# A lower bound that keeps the on-site repulsion, by freezing one spin at a time: two Si–H σ bonds of fluorosilane

Fluorosilane (FH₃Si, SMILES F[SiH3]). Bond lengths in Å: Si–H3, Si–H5 1.45. We keep 4 electrons in 4 atom-centred combinations of RHF/6-31G* orbitals, and freeze the other 22. They are 1 = sp(Si→H3), 2 = s(H3), 3 = sp(Si→H5), 4 = s(H5). Only the Coulomb integrals (pp|qq) and the larger exchange integrals (pq|pq) are kept, and the mean field of the others is included in h.

H = Σ h_pq E_pq + ½ Σ (pq|rs) (E_pq E_rs − δ_qr E_ps), where E_pq = a†_p↑ a_q↑ + a†_p↓ a_q↓. It is defined by these rounded integrals, in units of 5 millihartree, with h_pq = h_qp and (pq|rs) = (qp|rs) = (rs|pq). Any others are zero.
h11 = −259, h22 = −284, h33 = −259, h44 = −284, h12 = −62, h13 = −13, h14 = −6, h23 = −6, h24 = −3, h34 = −62
(11|11) = 96, (11|22) = 81, (11|33) = 77, (11|44) = 57, (22|22) = 157, (22|33) = 57, (22|44) = 43, (33|33) = 96, (33|44) = 81, (44|44) = 157
(13|13) = 9

Proved bounds are rounded outwards, gaps and percentages come from the printed bounds, and a number after “at most” is rounded up. Means, estimates and other approximate numbers below are rounded one at a time, so a list of them can miss its exact total in the last digit, and one that shows as zero may just be small.

The aim is to bound the lowest energy E of 4 electrons from below, by an argument whose matrices have only one row for each orbital. Write n1 = E_11, T12 = E_12 + E_21 and so on, and |A|² = A†A.

## A trial state

For an upper bound use a Gutzwiller state ψ. Start from the determinant with these molecular orbitals, given as unnormalized combinations of orbitals 1 to 4:
two electrons in each of (14, 20, 1, 0) and (1, 0, 14, 20)
Expand it in occupations of the original orbitals, and multiply each term by g_p for every doubly occupied p, with g = (1, 0.7, 1, 0.7).
Summing exactly over its 36 determinants gives, for the occupations and the main hops,
⟨n1⟩ ≈ 0.85, ⟨n2⟩ ≈ 1.15, ⟨n3⟩ ≈ 0.85, ⟨n4⟩ ≈ 1.15, ⟨T12⟩ ≈ 1.94, ⟨T13⟩ ≈ 0.14, ⟨T34⟩ ≈ 1.94
The one-electron part of H has the mean −1335.97 and the repulsion 430.88, both rounded up, so E ≤ −905.09.

## Dropping the fluctuations

Measure the charges from round values near their means, δn = n − (0.9, 1.1, 0.9, 1.1), and let W = ½ Σ (pp|qq) δn_p δn_q, summed over all p and q. Each exchange integral contributes ½ (pq|pq)(T_pq² − n_p − n_q) to H. Centre its square in the same way, and let
X = 4.5(T13 − 0.1)²
Then
H − W − X = −655.415 − 4 n1 − 18.3 n2 − 4 n3 − 18.3 n4 − 62 T12 − 12.1 T13 − 6 T14 − 6 T23 − 3 T24 − 62 T34
Call the matrix of this one-electron operator F. Its eigenvalues, rounded down and checked exactly, are −86.75, −60.81, 49.34 and 53.6. The Coulomb matrix (pp|qq) is positive definite, so dropping W and X and filling the lowest levels gives Onsager's bound, E ≥ −655.415 − 2·86.75 − 2·60.81 = −950.535.

That is about 45.45 below the upper bound, and ⟨W⟩ in ψ accounts for 37.22 of it, because hopping keeps the charges fluctuating:
⟨δn1²⟩ ≈ 0.41, ⟨δn2²⟩ ≈ 0.41, ⟨δn3²⟩ ≈ 0.41, ⟨δn4²⟩ ≈ 0.41

## How much on-site repulsion can be kept

The next argument can handle on-site terms ½ u_p δn_p², so take as much of them out of W as leaves the rest a sum of squares. Then Σ u_p c_p² can't exceed Σ (pp|qq) c_p c_q for any charges c that add up to zero. The tightest limits from moving one charge between two orbitals, along with the tightest for each orbital, are
u1 + u2 ≤ 91, u1 + u3 ≤ 38, u3 + u4 ≤ 91
W is smallest on a pattern of charges near c = (4, −1, −4, 1), which gives the limit 16 u1 + u2 + 16 u3 + u4 ≤ 452.
Each unit of u_p gains about ½ ⟨δn_p²⟩, and the estimates here use unrounded values. Equal values can go up to about 13.3, for an estimated gain of 10.8. By this estimate, it is better to spend where the fluctuation is largest for its coefficient in these limits. Within the limits from every possible c, we maximize a weighted sum of the √(u_p + ū), where ū is the limit for equal values. We try weighting by the fluctuations, and then by how fast each u_p raises the next argument's bound, and keep the u with the higher bound. Tuning numerically gives
u = (2, 76, 2, 76), with an estimated gain of 31.8.
With these values, the rest of W is smallest on a pattern of charges near c = (3, −2, −3, 2), which gives the limit 9 u1 + 4 u2 + 9 u3 + 4 u4 ≤ 678.
The δn add up to zero, so eliminate δn4 from W′ = W − ½ Σ u_p δn_p² and complete the square in each of the others in turn. The weights are about 31, 6.5 and 1.7, all positive, so W′ ≥ 0, and dropping it leaves a Hubbard model.

## Freezing one spin at a time

Let z_p = n_p − 1 and s_pσ = 2 a†_pσ a_pσ − 1, which is ±1. Then ½ u_p z_p² = Δ_p (1 + s_p↑ s_p↓), with Δ = u/4. Following Langer and Mattis, give half of this interaction to each spin. The up electrons then move in a potential ±Δ_p that the down electrons set:
K↑ = Σ M_pq (a†_p↑ a_q↑ − ½ δ_pq), with M_pq = f_pq + δ_pq Δ_p s_p↓,
and likewise for K↓. Off the diagonal, f = F. On it, f_pp = F_pp − u_p z̄_p − μ − v_p, where z̄ = z − δn is roughly the mean of z, and μ is a chemical potential, which is tuned, and usually puts zero between the filled and empty eigenvalues of f, or near a half-filled one. The terms v_p z_p are held back to cancel ones that the squares will produce, so v is adjusted to match those, both before and after the squares are rounded. Take
Δ = (0.5, 19, 0.5, 19)
z̄ = (−0.1, 0.1, −0.1, 0.1)
μ = −6
v = (0.1, −3.3, 0.1, −2.9)
Then f has the diagonal (2.1, −16.6, 2.1, −17). The constant gains tr F + Σ Δ + ½ Σ u z̄² + μ Σ z, and becomes −655.415 − 44.6 + 39 + 0.78 = −660.235. So
H ≥ K↑ + K↓ − 660.235 + 0.1 z1 − 3.3 z2 + 0.1 z3 − 2.9 z4

For two vectors χ and φ, let C = Σ χ_p a_p↑ and B = Σ (Mφ)_p a_p↑. The s_p↓ commute with every a_q↑, so B†B + BB† is just |Mφ|², and the terms with six fermion operators cancel between these two squares:
|wC + B|² + |wC† − B†|² = w² |χ|² + |Mφ|² + w ([C†, B] + [B†, C])
If the χ and φ run over dual bases, the commutators add up to 4K↑. Since s² = 1, |Mφ|² = φ·Qφ + 2 Σ Δ_p φ_p (fφ)_p s_p↓, where Q = f² + Δ². So, dividing by 4w and adding the two spins,
K↑ + K↓ ≥ −Σ (w |χ|² + φ·Qφ/w)/2 − Σ r_p z_p, with r_p = Δ_p Σ φ_p (fφ)_p/w,
where the unlabelled sums run over the basis, and each member has its own w > 0. Call the first sum the cost. The lower triangle of Q, rounded, is
1: 4031
2: 990, 4526
3: 693, 1023, 4031
4: 1026, 845, 1014, 4539

## Choosing the basis

The simplest choice makes χ = φ each orbital in turn, with w = √Q_pp. The cost is then about 63.5 + 67.3 + 63.5 + 67.4 = 261.7, which would give about −921.9 if the terms in z still cancelled. That wastes the off-diagonal part of Q. Replacing the basis vector φ⁽ᵏ⁾ by φ⁽ᵏ⁾ − x φ⁽ʲ⁾, and χ⁽ʲ⁾ by χ⁽ʲ⁾ + x χ⁽ᵏ⁾, keeps the bases dual. To second order it is best at x = Q_jk/(w_j (w_j + w_k)), where it gains Q_jk²/(2 w_j w_k (w_j + w_k)). These are the pairs with a Q_jk that is not rounded to zero, or the twelve largest if there are more, worked out from the unrounded Q.

| j, k | x | estimated gain |
| --- | --- | --- |
| 1, 2 | 0.12 | 0.88 |
| 1, 3 | 0.09 | 0.47 |
| 1, 4 | 0.12 | 0.94 |
| 2, 3 | 0.12 | 0.94 |
| 2, 4 | 0.09 | 0.58 |
| 3, 4 | 0.12 | 0.92 |

No basis can bring the cost below the trace of √Q, which is about 257.5. That is reached when Σ w χχᵀ = √Q, so take the χ from completing squares in √Q, which to first order gives the x above. We choose the basis before the last adjustment of v, and so with a Q slightly different from the one shown. The dual vectors φ form a triangular matrix. Round it to one decimal, move entries below its diagonal by 0.1 where that lowers the cost, and drop those that gain almost nothing. The χ are then the exact duals of the φ, and are shown rounded. Each w is near √(φ·Qφ/|χ|²), and each cost (w |χ|² + φ·Qφ/w)/2 is rounded up.

| φ | χ | φ·Qφ | w | cost |
| --- | --- | --- | --- | --- |
| (1, 0, 0, 0) | (1, 0.1, 0.11, 0.12) | 4031.1 | 62 | 64.65 |
| (−0.1, 1, 0, 0) | (0, 1, 0.1, 0.11) | 4368 | 65 | 66.82 |
| (−0.1, −0.1, 1, 0) | (0, 0, 1, 0.1) | 3793 | 61 | 61.9 |
| (−0.1, −0.1, −0.1, 1) | (0, 0, 0, 1) | 4142 | 64 | 64.36 |

They give r ≈ (0.069, −3.260, 0.079, −2.939). Since |z_p| ≤ 1, what is left of Σ (v_p − r_p) z_p is at least −0.14. Hence
E ≥ −660.235 − 64.65 − 66.82 − 61.9 − 64.36 − 0.14 = −918.105
which closes 71% of the gap between Onsager's bound and the upper bound.

## Where the slack is

The lower bound is at most 13.02 below the upper bound. Evaluating each nonnegative part in ψ shows where that slack lies.

| part | slack |
| --- | --- |
| W′, the repulsion that was dropped | 5.42 |
| X, the exchange squares | 4.39 |
| the squares of the first row | 0.91 |
| the squares of the second row | 0.57 |
| the squares of the third row | 0.92 |
| the squares of the fourth row | 0.66 |
| rounding, and the leftover terms in z | 0.14 |
| rounding of the total and of the rows above | 0.01 |

## Result

So, rounding outwards, −918.11 ≤ E ≤ −905.09 is proved for this Hamiltonian. The window is 13.02 wide (about 65 millihartree). Diagonalizing in floating point gives E ≈ −905.24, which isn't part of the proof.